Bazley's bounds for two particles on a sphere, with Lorentzian repulsion

Two spin-½ fermions on the surface of a sphere in ℝ³ have H = −½(∇₁² + ∇₂²) + V, with V = 20/(1 + r²) along the chord r, for unit radius. E is the lowest level of symmetry ³Pᵉ, whose states are functions of r times x₁y₂ − x₂y₁.

Bounds are rounded outwards (lower ones down, upper ones up). Gaps come from the printed numbers.

Write the state as f(r) times the free state with orbital momenta 1 and 1. On f, H = 2 + K + V, and means ⟨…⟩ have the weight r³(4 − r²) on [0, 2]. Here Krᵏ = ¼k(k + 6) rᵏ − k(k + 2) rᵏ⁻², so Kr² = −8 + 4r² and Kr⁴ = −24r² + 10r⁴. ⟨Krᵏ⟩ = 0 gives ⟨r²⟩ = 2, ⟨r⁴⟩ = 24/5, ⟨r⁶⟩ = 64/5, ⟨r⁸⟩ = 256/7 and ⟨r¹⁰⟩ = 768/7.

K has eigenfunctions f₀ = 1, f₁ = 1 − (1/2)r² and f₂ = 1 − (5/4)r² + (5/16)r⁴, at 0, 4 and 10, and ⟨f₁²⟩ = ⟨1 − r² + (1/4)r⁴⟩ = 1 − 2 + 6/5 = 1/5 and ⟨f₂²⟩ = ⟨1 − (5/2)r² + (35/16)r⁴ − (25/32)r⁶ + (25/256)r⁸⟩ = 1 − 5 + 21/2 − 10 + 25/7 = 1/14. If P projects on the first n, Schwarz's inequality gives Bazley's V ≥ P(PV⁻¹P)⁻¹P. K plus this smaller operator is an n × n matrix with all other levels untouched, so its levels are lower bounds. V⁻¹ = (1 + r²)/20 needs
⟨f₀|1 + r²|f₀⟩ = ⟨1 + r²⟩ = 1 + 2 = 3
⟨f₀|1 + r²|f₁⟩ = ⟨1 + (1/2)r² − (1/2)r⁴⟩ = 1 + 1 − 12/5 = −2/5
⟨f₁|1 + r²|f₁⟩ = ⟨1 − (3/4)r⁴ + (1/4)r⁶⟩ = 1 − 18/5 + 16/5 = 3/5
⟨f₀|1 + r²|f₂⟩ = ⟨1 − (1/4)r² − (15/16)r⁴ + (5/16)r⁶⟩ = 1 − 1/2 − 9/2 + 4 = 0
⟨f₁|1 + r²|f₂⟩ = ⟨1 − (3/4)r² − (13/16)r⁴ + (25/32)r⁶ − (5/32)r⁸⟩ = 1 − 3/2 − 39/10 + 10 − 40/7 = −4/35
⟨f₂|1 + r²|f₂⟩ = ⟨1 − (3/2)r² − (5/16)r⁴ + (45/32)r⁶ − (175/256)r⁸ + (25/256)r¹⁰⟩ = 3/14.
Normalized, V⁻¹ ≈ [[0.1500, −0.04472, 0], [−0.04472, 0.1500, −0.04781], [0, −0.04781, 0.1500]], which is inverted before rounding.
n = 1 gives the level 20/3 ≈ 6.667, but f₁ stays at 4, so only E − 2 ≥ 4.
For n = 2, inverting and adding K gives [[7.3171, 2.1815], [2.1815, 11.3171]], with lowest eigenvalue 9.3171 − √(2² + 2.1815²) ≈ 6.358 < 10, so E − 2 ≥ 6.357.
For n = 3, inverting and adding K gives [[7.3987, 2.4553, 0.7826], [2.4553, 12.2353, 2.6248], [0.7826, 2.6248, 17.5033]], with lowest eigenvalue 6.362 < 18, so E − 2 ≥ 6.362.

Rayleigh–Ritz in the same functions gives upper bounds. Here are the bounds on E − 2, with gaps relative to V's shift of this level, about 6.36.
n | lower | upper | gap
1 | 4.000 | 7.412 | 54%
2 | 6.357 | 6.373 | 0.25%
4 | 6.3624004 | 6.3624105 | 0.00016%
8 | 6.36240749749 | 6.36240749824 | 1.2×10⁻⁸%
Altogether 8.36240749749 ≤ E ≤ 8.36240749824.